Moments of a positive wave function for a quartic-plus-sextic potential on the half-line

(a) A particle on the half-line x > 0, with ψ(0) = 0, has H = −d²/dx² + V with V = x⁶ + x⁴ (ħ²/2m = 1). E₀ is its lowest energy. Enclose E₀ by the method of Handy and Bessis, with no trial state.
(b) As in (a), with V = x⁶ + 4x⁴.

Bounds are rounded outwards (lower ones down, upper ones up). Gaps and percentages come from the rounded numbers as printed.

(a) Writing ψ = xf(x) makes f a radial function in 3 dimensions, with ∇²f = f″ + 2f′/x and weight x².

The lowest eigenfunction f is positive, so μₙ = (x²ⁿ e^(−x⁴/4 − x²/4), f) are moments of a positive measure; set μ₀ = 1. Moving H onto the test function gives Eμₙ = (H(x²ⁿ e^(−x⁴/4 − x²/4)), f), which fixes each next moment.

Eμ₀ = 3μ₀/2 + 19μ₁/4 gives μ₁ = (4E − 6)/19. Now μ₁ ≥ 0, that is E ≥ 1.5.

Eμ₁ = −6μ₀ + 7μ₁/2 + 35μ₂/4 gives μ₂ = (16E² − 80E + 540)/665. By Cauchy–Schwarz, μ₀μ₂ − μ₁² ≥ 0, that is −32E² + 20E + 1125 ≥ 0. Its real zeros are near −5.63 and 6.250. It is negative for E ≥ 6.3, so E₀ < 6.3.

Eμ₂ = −20μ₁ + 11μ₂/2 + 51μ₃/4 gives μ₃ = (64E³ − 672E² + 15120E − 28680)/33915. By Cauchy–Schwarz, μ₁μ₃ − μ₂² ≥ 0, that is −128E⁴ + 720E³ + 32820E² − 87000E − 276525 ≥ 0. Its real zeros are near −14.5, −1.90, 4.4525 and 17.6. It is negative on [1.5, 4.45], so E₀ > 4.45.

So 4.45 ≤ E₀ ≤ 6.30, a gap of 37% of the zero-point energy. Numerically (uncertified) E₀ ≈ 5.034. On the same scale the lower bounds 1.50 and 4.45 miss it by 70% and 12%, and the upper by 25%.

(b) The lowest eigenfunction f is positive, so μₙ = (x²ⁿ e^(−x⁴/4 − x²), f) are moments of a positive measure; set μ₀ = 1. Moving H onto the test function gives Eμₙ = (H(x²ⁿ e^(−x⁴/4 − x²)), f), which fixes each next moment.

Eμ₀ = 6μ₀ + μ₁ gives μ₁ = E − 6. Now μ₁ ≥ 0, that is E ≥ 6.

Eμ₁ = −6μ₀ + 14μ₁ + 5μ₂ gives μ₂ = (E² − 20E + 90)/5. By Cauchy–Schwarz, μ₀μ₂ − μ₁² ≥ 0, that is −2E² + 20E − 45 ≥ 0. Its real zeros are near 3.42 and 6.58114. It is negative for E ≥ 6.582, so E₀ < 6.582.

Eμ₂ = −20μ₁ + 22μ₂ + 9μ₃ gives μ₃ = (E³ − 42E² + 630E − 2580)/45. By Cauchy–Schwarz, μ₁μ₃ − μ₂² ≥ 0, that is −2E⁴ + 60E³ − 405E² + 300E + 2250 ≥ 0. Its real zeros are near −1.81, 4.61, 6.50870 and 20.7. It is negative on [6, 6.508], so E₀ > 6.508.

Eμ₃ = −42μ₂ + 30μ₃ + 13μ₄ gives μ₄ = (E⁴ − 72E³ + 2268E² − 29040E + 111420)/585. By Cauchy–Schwarz, μ₂μ₄ − μ₃² ≥ 0, that is −2E⁶ + 132E⁵ − 2565E⁴ + 13560E³ + 45000E² − 658800E + 1858500 ≥ 0. Its real zeros are near −6.02, 6.526182, 20.3 and 35.7. It is negative on [6.5262, 6.582], so E₀ < 6.5262.

So 6.5080 ≤ E₀ ≤ 6.5262, a gap of 0.28% of the zero-point energy. Numerically (uncertified) E₀ ≈ 6.52219. On the same scale the lower bounds 6.0000 and 6.5080 miss it by 8.0% and 0.22%, and the upper bounds 6.5820 and 6.5262 by 0.92% and 0.061%.